Random isotopes in a harmonic two-sublattice honeycomb lattice: the zero-point energy

Atoms of mass 1 on the infinite two-sublattice honeycomb lattice (every bond joins an A to a B) have one displacement x each. An A site (1/2 of all) has 3 neighbours, and a B site has 3 neighbours. A bond costs ½K(x_i − x_j)², with K = 1. Independently, with probability 3/4, each A atom has its mass multiplied by 4.
Bound the quantum ground-state energy per atom, e, with ħ = 1.

Bounds and ranges, including those in percent, are rounded outwards (lower ends down, upper ends up). Gaps and other percentages come from the printed bounds.

Let ξ = 1 or 1/4 be the factor on an A atom's inverse mass, so that ξ_k = ⟨ξᵏ⟩ = 7/16, 19/64, 67/256, 259/1024. With D the force-constant matrix in mass-weighted coordinates, e = ½ tr √D per atom. This is 0.8178214 to 0.8178548 if every ξ = 1, and 0.6176203 to 0.6176420 if every ξ = 1/4. It is jointly concave in the ξ's and, as a trace norm, jointly convex in their square roots. By Jensen's inequality, the uniform crystal with ξ = 7/16 gives e ≤ 0.681177, and that with ξ = 25/64 = ⟨√ξ⟩² gives e ≥ 0.666698. With Φ the force constants, D has the spectrum of D′ = √Φ M⁻¹ √Φ, which is linear in the ξ's. Raising one ξ lowers D′^(−1/2), and with it the slope of e in any other, so e is also concave in the probability. Two pure domains thus give e ≥ 1/4 × 0.8178214 + 3/4 × 0.6176203 ≥ 0.667670.

At most μ₀ = 1 mode per atom can have ω > 0. The moments μ_k = tr Dᵏ per atom are sums over closed walks on the atoms. Staying has the weight 3/m on A and 3/m on B, and stepping along a bond −K/m. Using one A atom j times brings a factor ξ_j:
μ₁ = 3/2 + (3/2)ξ₁ = 69/32
μ₂ = 9/2 + 3ξ₁ + (9/2)ξ₂ = 915/128
μ₃ = 27/2 + (27/2)ξ₁ + (27/2)ξ₂ + (27/2)ξ₃ = 13797/512
μ₄ = 81/2 + 54ξ₁ + 63ξ₂ + 6ξ₁² + 54ξ₃ + (81/2)ξ₄ = 221907/2048

Now 2e sums ω over the modes, and μ_k sums ω²ᵏ. By Hölder's inequality, e ≤ ½√(μ₀μ₁) ≤ 0.7343 and e ≥ ½√(μ₁³/μ₂) ≥ 0.5921. Polynomials that are nonnegative for ω ≥ 0 and have no odd power beyond ω, summed over the modes, do better:
(ω − 1)²(ω − 2)²(ω² + 6ω + 11) = ω⁶ − 12ω⁴ + 75ω² − 108ω + 44 ≥ 0, so 216e ≤ 44μ₀ + 75μ₁ − 12μ₂ + μ₃, or e ≤ 0.6801.
ω(ω − 1.5)²(ω − 2)²(244ω³ + 1708ω² + 4309ω + 4116) = 244ω⁸ − 3194ω⁶ + 16155.25ω⁴ − 47655ω² + 37044ω ≥ 0, so 74088e ≥ 47655μ₁ − 16155.25μ₂ + 3194μ₃ − 244μ₄, or e ≥ 0.6330.

Such polynomials with n double roots need the moments up to μ_2n, and the best roots are Gauss nodes. The moments are exact, from an expansion in the fluctuations of ξ with the listed number of terms.
n | μ_2n/μ_(2n−1) | terms | e ≥ | e ≤ | gap/upper bound | seconds from n − 1 to n
2 | 4.02 | 28 | 0.635 | 0.679 | 6.5% | 0.002
3 | 4.39 | 96 | 0.6576 | 0.6715 | 2.1% | 0.002
4 | 4.66 | 262 | 0.6623 | 0.6697 | 1.1% | 0.002
5 | 4.84 | 749 | 0.6648 | 0.6690 | 0.63% | 0.003
6 | 4.95 | 1868 | 0.66566 | 0.66845 | 0.42% | 0.008
8 | 5.07 | 12310 | 0.66688 | 0.66813 | 0.19% | 0.03
10 | 5.14 | 77594 | 0.66727 | 0.66800 | 0.11% | 0.2
12 | 5.19 | 477636 | 0.66751 | 0.66793 | 0.063% | 1
14 | 5.24 | 2891432 | 0.667616 | 0.667895 | 0.042% | 12
The moments haven't caught up with the lower bound from uniform crystals, and 0.667670 ≤ e ≤ 0.667895.

The random mixture lies at most 0.034% above two pure domains. At other probabilities, with n = 13 or the domains for the lower bound:
probability | μ₁ | μ₂ | e ≥ | e ≤ | excess over domains
0.1 | 2.8875 | 11.353125 | 0.797801 (domains) | 0.797953 | at most 0.020%
0.25 | 2.71875 | 10.383 | 0.767771 (domains) | 0.768008 | at most 0.031%
0.5 | 2.4375 | 8.765625 | 0.717720 (domains) | 0.718009 | at most 0.041%
0.9 | 1.9875 | 6.178125 | 0.637640 (domains) | 0.637795 | at most 0.025%